Stretching zero-point energy of acrylonitrile

Consider the 6 bonds of acrylonitrile (SMILES C=CC#N), leaving out all other motion: 1 is C–C (1.433 Å, a = 1.85 Å⁻¹); 2 is C–C (1.341 Å, a = 1.84 Å⁻¹); 3 is C–N (1.161 Å, a = 2.16 Å⁻¹); 4 is C–H (1.095 Å, a = 1.91 Å⁻¹); 5 is C–H (1.093 Å, a = 1.9 Å⁻¹); 6 is C–H (1.093 Å, a = 1.9 Å⁻¹). With Δrᵢ a bond's extension and aᵢ its Morse parameter, let xᵢ = aᵢΔrᵢ ∈ ℝ, pᵢ = −i∂/∂xᵢ and yᵢ = 1 − exp(−xᵢ). Wilson's kinetic matrix and B3LYP/def2-SVP force constants, rounded and without couplings under 0.4%, give symmetric matrices g and f. In cm⁻¹, H = p·gp + y·fy, with

p·gp = 9.62p₁² + 9.51p₂² + 12.2p₃² + 66.1p₄² + 65.5(p₅² + p₆²) − 5.3p₁p₂ − 11p₁p₃ − 4.3p₁p₄ − 5.1p₂p₄ − 5p₂p₅ − 5.2p₂p₆ − 4.7p₅p₆,
y·fy = 43600y₁² + 72000y₂² + 106000y₃² + 38200y₄² + 39500y₅² + 39400y₆² + 7100y₁y₂ + 4100y₁y₃ + 1600y₁y₄ − 2300y₂y₃ + 1200y₂y₄ + 620y₂y₅ + 670y₂y₆.

Bound its lowest eigenvalue E. All claims are about this model, not about experiment.

Bounds, including any figure marked "at least", are rounded outwards (lower ones down, upper ones up); within lower bounds, ε and d·η/2 are rounded up, and the bonds' energies down. The percentages below come from the printed numbers.

Uncoupled, each bond would be a Morse oscillator with energy √(gᵢᵢfᵢᵢ) − gᵢᵢ/4, in all 645.231 + 825.101 + 1134.140 + 1572.506 + 1592.118 + 1590.081 = 7359.177. Since |2gᵢⱼpᵢpⱼ| ≤ ε(gᵢᵢpᵢ² + gⱼⱼpⱼ²) for ε = |gᵢⱼ|/√(gᵢᵢgⱼⱼ), and likewise for f, paying for the cross terms leaves the shares (0.128, 0.414, 0.492, 0.812, 0.863, 0.859) of the gᵢᵢ and (0.885, 0.897, 0.955, 0.968, 0.994, 0.993) of the fᵢᵢ. So E ≥ 217.66 + 503.27 + 778 + 1395.37 + 1475.63 + 1469.61 = 5839.54, and with one quantum in bond 1 the next level is at least 6273.03.

Completing a square with any vector field F(x) gives p·gp ≥ div F − F·g⁻¹F. Take F = N(y − η) for a matrix N with diagonal d, so that div F = Σdᵢ(1 − yᵢ), and put η = f⁻¹d/2. What remains is a quadratic form, and

E ≥ tr N − d·η/2 whenever f − Nᵀg⁻¹N ⪰ 0.

For N = diag(288.6, 511.9, 790.1, 1452.9, 1505.2, 1500.5) that matrix has the pivots 30300, 39500, 24400, 3220, 3080, 4.64, and E ≥ 6049.2 − 44.97. The choice N = √(gf) makes the matrix vanish. Its trace is half the sum of the harmonic frequencies 982.3, 1651.7, 2367.7, 3164.4, 3183.9, 3272.1, which before their rounding is at least 7311.09. It has d = (588.82, 810.01, 1113.27, 1586.89, 1607.12, 1604.99) and η = (0.00572, 0.00507, 0.00520, 0.0206, 0.0203, 0.0203), whose unrounded values give d·η/2 ≤ 55.58.

From above, take the product of exp(−bᵢ(1 − mᵢ)xᵢ + bᵢyᵢ), with b = (67.32, 87.01, 93.21, 24.04, 24.56, 24.53) and means ⟨y⟩ = m = (0.00638, 0.00516, 0.0053, 0.0206, 0.0203, 0.0203). Its energy is 3652.12 (kinetic) + 3651.73 (variances) + 56.18 (m·fm). Ritz's method multiplies it by polynomials in y. Each distance below is to the best opposite bound, 7255.51 or 7255.80, relative to the anharmonic correction 55.58.

method | bound | distance | time
N diagonal | ≥ 6004.23 | 2250% | 30 ms
N on bonds that meet (20 entries) | ≥ 7220.9 | 63% | 50 ms
N full (36 entries) | ≥ 7255.51 | 0.52% | 10 ms
degree 0 (1 function) | ≤ 7360.1 | 188% | 40 ms
degree 2 (28 functions) | ≤ 7263.3 | 14% | 40 ms
degree 4 (210 functions) | ≤ 7256.40 | 1.6% | 60 ms
degree 6 (924 functions) | ≤ 7255.85 | 0.61% | 100 ms
degree 8 (3003 functions) | ≤ 7255.80 | 0.52% | 200 ms

Temple's inequality cannot start, since 6273.03 is 983 below the trial energy. So 7255.51 ≤ E ≤ 7255.80 for acrylonitrile, and the uncoupled value is too high by at least 100.

Forcing some entries of N to zero, and maximizing its trace again, shows what the 5 kinds of pair with the largest |NᵢⱼNⱼᵢ| are worth; the loss is the fall in the lower bound. Couplings are relative to the geometric mean of the diagonal, and the correlation of the y's is the Ritz state's.

pairs | bonds | in g | in f | correlation | loss
(1,3) | C–C, C–N | −0.508 | 0.030 | −0.281 | 430
(1,2) | C–C, C–C | −0.277 | 0.063 | −0.186 | 150
(2,6) | C–C, C–H | −0.104 | 0.006 | −0.054 | 98
(2,5) | C–C, C–H | −0.100 | 0.006 | −0.051 | 94
(2,4) | C–C, C–H | −0.102 | 0.011 | −0.054 | 97

For other masses, recalculate the full N, and the Ritz value at degree 8 with b and m adapted to the new g. A deuteron on bond 4 makes g₄₄ = 35.61 and 6835.53 ≤ E ≤ 6835.83. A deuteron on bond 5 makes g₅₅ = 35.33 and 6833.41 ≤ E ≤ 6833.71. A deuteron on bond 6 makes g₆₆ = 35.33 and 6833.78 ≤ E ≤ 6834.08. In this model deuterium therefore prefers bond 5 (C–H), by at least 0.070 cm⁻¹.

Gaps and ratios use the printed bounds unless stated. Intermediate decimals and uncertified values are each rounded from full precision. The final lower bound is that of the full N, kept to eight decimals.